The quadrupole polarizability of a well with a hard wall, in two dimensions

One particle moves in the 2D continuum with H = −½∇² + V and V = 12r²/(1 − r²)² − 6/(1 − r²) for r < 1, with a hard wall at r = 1. The positive function ψ = (1 − r²)³ solves Hψ = Eψ with E = 0, and so is the ground state. For W = r² cos 2φ, bound α = 2⟨Wψ|(H − E)⁻¹|Wψ⟩/⟨ψ|ψ⟩ from both sides, using only averages in ψ. Bounds are rounded outwards. Widths are taken from the printed bounds; other table entries, intermediate steps and diagnostics use unrounded values.

As an exception, percentages come from the printed numbers.

The density ψ² has ⟨r²⟩ = 1/8, ⟨r⁴⟩ = 1/36 and ⟨r⁶⟩ = 1/120. With u = rψ′/ψ, ⟨u²r²⟩ = 9/10, ⟨u²r⁴⟩ = 2/5 and ⟨u²r⁶⟩ = 1/5, and by parts ⟨2urᵏ⟩ = −(k + 2)⟨rᵏ⟩. The angular factor Y = cos 2φ has mean square 1/2, and −r²∇²Y = 4Y.

For a trial response Fψ, the energy above E is ½⟨|∇F|²⟩, so Hylleraas's principle reads α ≥ ⟨4FW − |∇F|²⟩. With F = f(r)Y this is (1/2)⟨4fr² − f′² − 4f²/r²⟩. The best multiple of r² gives Kirkwood's α ≥ (1/2)×(1/18)²/1 = 1/648 ≈ 0.001543. Adding r⁴ gives the matrix [1, 1/3; 1/3, 1/6] and source v = (1/18, 1/60), so f = r²/15 − r⁴/30 and α ≥ (1/2)×(17/5400) = 17/10800 ≈ 0.0015740.

From above, take any flow J that carries the induced charge, −∇·(ψ²J) = 2ψ²W. Then ⟨4FW − |∇F|²⟩ = ⟨|J|² − |J − ∇F|²⟩, so α ≤ ⟨|J|²⟩ (Thomson's principle), with no need for a gap. For J = aY r̂ + br∇Y, any a(r) fixes 4b = 2r³ + ra′ + (1 + 2u)a, and α ≤ (1/2)⟨a² + 4b²⟩. A purely angular flow gives α ≤ (1/2)⟨r⁶⟩ = 1/240 ≈ 0.004167. For a = cr, the bound is (1/8)[1/30 − 2×(2/9)c + Bc²], with B = 4×(9/10) − 8×(1/8) = 13/5. At c = 10/117 it is α ≤ 151/84240 ≈ 0.001793. Two terms have B = [13/5, 14/15; 14/15, 13/30] and the source 4v, so a = 2r/15 − 2r³/15 and α ≤ 17/10800 ≈ 0.0015741.

With n terms on each side (powers 2, 4, 6, 8, … in f, and one lower in a):
n | ms | α ≥ | α ≤ | width/α
1 | 0.8 | 0.00154 | 0.00180 | 17%
2 | 2 | 17/10800 | 17/10800 | 0

The bounds meet, so J = ∇F and α is exact. Kirkwood's value, 1/648, is 2.0% too low. Read backwards with the last row, Unsöld's α ≤ 2⟨W²⟩/Δ limits the gap Δ from E to this channel's spectrum to at most 17.65.